Bounds on the addition energy of a 10-site piece of the triangular lattice in the Hubbard model

The sites, with one orbital each, lie on a triangular grid:

 1   2   3   4   5       6
   7           8   9  10

The 12 nearest-neighbour bonds are 1–2–3–4–5, 8–9–10, 1–7, 2–7, 4–8, 5–8, 5–9 and 6–10. The Hamiltonian is H = −t Σ hᵢⱼ + U Σ nᵢ↑nᵢ↓, where hᵢⱼ = Σσ (c†ᵢσ cⱼσ + h.c.) hops along a bond. Here t = 1 and U = 2, so energies are in units of t.

E(N) is the lowest energy of this finite lattice model with N electrons and any spin. We bound Δ = E(10) + E(8) − 2E(9).

Bounds are rounded outwards (lower ones down, upper ones up). Differences and percentages come from the printed numbers.

The one-electron levels are −2.7425, −2.1732, −1.2884, −0.6522, 0.2496, 1 (three times), 1.5756 and 2.0312, so nine free electrons leave an open shell, with one in the orbital at 0.2496. Site by site, the frontier orbital is (0.21, −0.26, −0.35, 0.35, 0.13, 0.54, 0.21, 0.13, −0.51, −0.14) at 0.2496.

energy | N = 8 | N = 9 | N = 10 | second difference
free electrons | −13.7126 | −13.4630 | −13.2134 | 0.0000
least interaction energy | 0 | 0 | 0 | 0
best determinant found (upper bounds) | −10.428 | −9.432 | −7.960 | 0.476
Lanczos vector (upper bounds) | −11.003 | −9.969 | −8.610 | 0.325

The Lanczos vectors have spins 0, 1/2 and 0. To prove Δ > 0, lower bounds on E(8) and E(10) must add up to more than 2×(−9.969) = −19.938. For each N we minimize ⟨H⟩ over moments for which ⟨A†B⟩ is a positive semidefinite matrix and ⟨A†(Σnᵢ − N)⟩ = 0, averaging over the four permutations of the sites that preserve H, and verify the dual solution in interval arithmetic. For N = 9 every multiplet has a member with total Sᶻ = ½, so that is fixed too. Rung 0 draws A and B from 1, cᵢσ, nᵢ, nᵢ↑nᵢ↓, cᵢ↑cᵢ↓ and the spins Sᵢ, and each later rung adds a family, all together with adjoints, spin-rotated images and i ↔ j.

rung | added | most moments | seconds | E(8) ≥ | E(9) ≥ | E(10) ≥ | Δ ≥ | Δ ≤
0 | – | 408 | 0.2 | −13.701 | −13.336 | −12.383 | −6.146 | 7.059
1 | nᵢ↓cᵢ↑ on the 10 sites | 584 | 0.3 | −11.299 | −10.394 | −9.412 | −0.773 | 1.175
2 | Sᶻᵢcⱼ↑ + S⁻ᵢcⱼ↓ on the 12 bonds | 1258 | 1.3 | −11.108 | −10.103 | −8.810 | 0.020 | 0.593
3 | Sᶻᵢcₖ↑ + S⁻ᵢcₖ↓ on the 9 pairs i, k two bonds apart | 2094 | 4.8 | −11.064 | −10.060 | −8.739 | 0.135 | 0.507
4 | nᵢcⱼ↑ on the 12 bonds | 3357 | 19 | −11.044 | −10.032 | −8.709 | 0.185 | 0.451

Rung 2 is the first to prove Δ > 0. By the last, nine electrons are favoured over both 8 and 10 for every chemical potential between −9.969 + 11.044 = 1.075 and −8.709 + 9.969 = 1.260. Rung 4 shows that the determinants' 0.476 is too high. The last brackets on the three energies are 0.041, 0.063 and 0.099 wide, which makes that on Δ 0.266 wide, or 82% of the trial states' |Δ|.

Rung 3 gives these bounds when it is told less about the sector.

rung 3 with | E(8) ≥ | E(9) ≥ | E(10) ≥ | Δ ≥ | Δ ≤
no condition on Sᶻ | −11.064 | −10.099 | −8.739 | 0.135 | 0.585
only ⟨Σnᵢ⟩ = N | −11.064 | −10.099 | −8.739 | 0.135 | 0.585

These are some of the last rung's uncertified moments, with the symmetry-averaged trial states' in brackets.

moment | N = 8 | N = 9 | N = 10
⟨n₁⟩ | 0.720 (0.721) | 0.815 (0.809) | 0.901 (0.884)
⟨n₂⟩ | 0.745 (0.743) | 0.874 (0.867) | 1.011 (1.023)
⟨n₃⟩ | 0.980 (0.986) | 1.108 (1.125) | 1.173 (1.189)
⟨n₄⟩ | 0.862 (0.863) | 0.937 (0.930) | 1.080 (1.111)
⟨n₅⟩ | 0.664 (0.665) | 0.718 (0.715) | 0.806 (0.744)
⟨n₆⟩ | 0.901 (0.899) | 1.016 (1.023) | 1.125 (1.166)
⟨n₉⟩ | 0.780 (0.771) | 0.973 (0.976) | 1.118 (1.165)
Σ⟨nᵢ↑nᵢ↓⟩ | 1.043 (1.075) | 1.363 (1.424) | 1.766 (1.906)

Around other electron numbers, rung 3 gives:

N | E(N) ≥ | E(N) ≤ | Δ ≥ | trial Δ | Δ ≤
5 | −10.187 | −10.161 | – | – | –
6 | −10.964 | −10.919 | 0.477 | 0.561 | 0.651
7 | −11.174 | −11.116 | 0.204 | 0.310 | 0.426
8 | −11.064 | −11.003 | 0.772 | 0.921 | 1.043
9 | −10.060 | −9.969 | 0.135 | 0.325 | 0.507
10 | −8.739 | −8.610 | 0.096 | 0.345 | 0.603
11 | −7.064 | −6.906 | −0.081 | 0.205 | 0.521
12 | −5.154 | −4.997 | 0.012 | 0.306 | 0.620
13 | −2.918 | −2.782 | – | – | –